Forces and potentials from energy bounds for ¹Σ⁺ and ³Σ⁺ in two electrons on three charges 2/3 (line with spacings R and 2R, R = 4 bohr)

Two electrons move in the continuum around fixed point charges: X(1), X(2) and X(3) lie on a line in that order, with spacings R and 2R, where R = 4. In atomic units Ĥ = h₁ + h₂ + 1/r₁₂, with h = −∇²/2 − (2/3)/r_X(1) − (2/3)/r_X(2) − (2/3)/r_X(3). Energies omit the Coulomb energy among the centres, (4/9)/4 + (4/9)/8 + (4/9)/12 ≈ 0.204. The point group is C∞v, of whose rotations about the z axis only multiples of 45° are used to sort the states. In each of the sectors ¹Σ⁺ (totally symmetric) and ³Σ⁺, the levels are E₀ ≤ E₁ ≤ …, with each multiplet counted once. What does an enclosure of E₀ prove about the exact state?

Bounds are rounded outwards (lower ones and ρ down, upper ones up), and the factor 2λ + 2c − s is rounded up. Relative widths come from the printed numbers.

Certified lower bounds on the levels of h include −0.4984 (1σ), −0.3827 (2σ) and −0.3605 (3σ). Their sums bound the levels of Ĥ, as the repulsion is positive. Bazley's projection, 1/r₁₂ ≥ (Q r₁₂ Q)⁻¹ with Q spanned by the pairs of 30 orbitals, restores part of it:

sector | some low configurations without repulsion | Bazley's E₀ ≥ | Bazley's E₁ ≥
¹Σ⁺ | (1σ)² −0.9968, 1σ 2σ −0.8811, 1σ 3σ −0.8589 | −0.7574 | −0.7072
³Σ⁺ | 1σ 2σ −0.8811, 1σ 3σ −0.8589, 2σ 3σ −0.7432 | −0.7569 | −0.6691

A normalized ψ of K correlated Gaussians has λ = ⟨Ĥ⟩ and r = (Ĥ − λ)ψ. Even with half its kinetic energy, h is certified to stay above −0.8. So with T the electrons' kinetic energy and any s > 0, Ĥ + c ≥ (T + s)/2 for c = 1.6 + s/2. Given ρ ≤ E₁ and μ ≥ ⟨r|(Ĥ + c)⁻¹|r⟩, the weighted Temple inequality bounds λ − E₀ by ε = μ(ρ + c)/(ρ − λ). Where Bazley's bound on E₀ is closer, ε is the distance to that. The part χ of ψ orthogonal to the exact state lies above ρ and has ⟨χ|Ĥ − E₀|χ⟩ ≤ ε, so ‖χ‖² ≤ b = ε/(ρ − λ) and ⟨χ|T|χ⟩ ≤ τ = 2ε + (2λ + 2c − s)b. By hydrogen's inequality ⟨χ|1/r|χ⟩ ≤ ‖χ‖‖∇χ‖, its 1/r₁₂ is at most √(bτ), and its Σ1/r over both electrons twice that. For an operator A ≥ 0, √⟨A⟩ obeys the triangle inequality, so the exact mean lies between the two values (√⟨ψ|A|ψ⟩ ± √⟨χ|A|χ⟩)², once the larger is divided by 1 − b. Each step is rounded outwards, with μ covering the rounding of λ, and each ± has one more unit in its last digit for the rounding of the root before it.

¹Σ⁺ has ρ = −0.708, s = 0.5 and c = 1.85. Some smaller bases give:

K | λ | μ | ε | b | τ | √(T in ψ) ± √τ | exact T
32 | −0.75654 | 0.000648 | 0.00086 | 0.0178 | 0.0319 | 0.663 ± 0.180 | [0.23, 0.73]
64 | −0.75679 | 7.40×10⁻⁵ | 0.00061 | 0.0126 | 0.0226 | 0.663 ± 0.152 | [0.26, 0.68]
128 | −0.756821 | 6.81×10⁻⁶ | 0.000160 | 0.00328 | 0.00587 | 0.6632 ± 0.0768 | [0.34, 0.55]

At K = 256 (47 s), λ = −0.7568235 and μ = 6.65×10⁻⁷. Rounding up, ε = 0.0000156, b = 0.0000156/0.0488235 = 0.000320, τ = 2·0.0000156 + 1.69·0.000320 = 0.000572 and √(bτ) = 0.000428.

A | mean in ψ | its root ± √(bound in χ) | exact mean | relative width
T | 0.43978 | 0.6632 ± 0.0241 | [0.408, 0.473] | 15%
1/r₁₂ | 0.10289 | 0.3208 ± 0.0208 | [0.090, 0.117] | 26%
Σ1/r_X(1) | 0.60376 | 0.7770 ± 0.0294 | [0.558, 0.651] | 15%
Σ1/r_X(2) | 0.59239 | 0.7697 ± 0.0294 | [0.548, 0.639] | 15%
Σ1/r_X(3) | 0.75308 | 0.8678 ± 0.0294 | [0.70, 0.81] | 15%

³Σ⁺ has ρ = −0.67, s = 0.5 and c = 1.85. Some smaller bases give:

K | λ | μ | ε | b | τ | √(T in ψ) ± √τ | exact T
32 | −0.75618 | 0.000454 | 0.00072 | 0.00836 | 0.0156 | 0.666 ± 0.126 | [0.29, 0.64]
64 | −0.756365 | 4.87×10⁻⁵ | 0.000535 | 0.00620 | 0.0116 | 0.666 ± 0.109 | [0.31, 0.61]
128 | −0.7563832 | 4.15×10⁻⁶ | 0.0000567 | 0.000657 | 0.00123 | 0.6662 ± 0.0352 | [0.398, 0.493]

At K = 256 (47 s), λ = −0.75638468 and μ = 3.76×10⁻⁷. Rounding up, ε = 0.00000514, b = 0.00000514/0.08638468 = 5.96×10⁻⁵, τ = 2·0.00000514 + 1.69·5.96×10⁻⁵ = 0.000112 and √(bτ) = 8.18×10⁻⁵.

A | mean in ψ | its root ± √(bound in χ) | exact mean | relative width
T | 0.44382 | 0.6662 ± 0.0107 | [0.429, 0.459] | 6.8%
1/r₁₂ | 0.101120 | 0.31799 ± 0.00906 | [0.095, 0.107] | 12%
Σ1/r_X(1) | 0.60257 | 0.7763 ± 0.0129 | [0.582, 0.623] | 6.8%
Σ1/r_X(2) | 0.58845 | 0.7671 ± 0.0129 | [0.568, 0.609] | 7.0%
Σ1/r_X(3) | 0.76097 | 0.8723 ± 0.0129 | [0.738, 0.784] | 6.0%

The total energy E is E₀ ∈ [λ − ε, λ] plus the centres' own [0.2037, 0.2038]. The virial theorem gives the force on a uniform stretch, −R dE/dR = E + ⟨T⟩:

state | E | E + ⟨T⟩ | dE/dR | the frame tends to
¹Σ⁺ | [−0.5532, −0.5530] | [−0.1452, −0.0800] | [0.020, 0.037] | shrink
³Σ⁺ | [−0.5527, −0.5525] | [−0.1237, −0.0935] | [0.0233, 0.0310] | shrink

The exact means are ordered (with overlapping ones in braces) as follows.
T: {¹Σ⁺, ³Σ⁺}
1/r₁₂: {¹Σ⁺, ³Σ⁺}
Σ1/r_X(1): {¹Σ⁺, ³Σ⁺}
Σ1/r_X(2): {¹Σ⁺, ³Σ⁺}
Σ1/r_X(3): {¹Σ⁺, ³Σ⁺}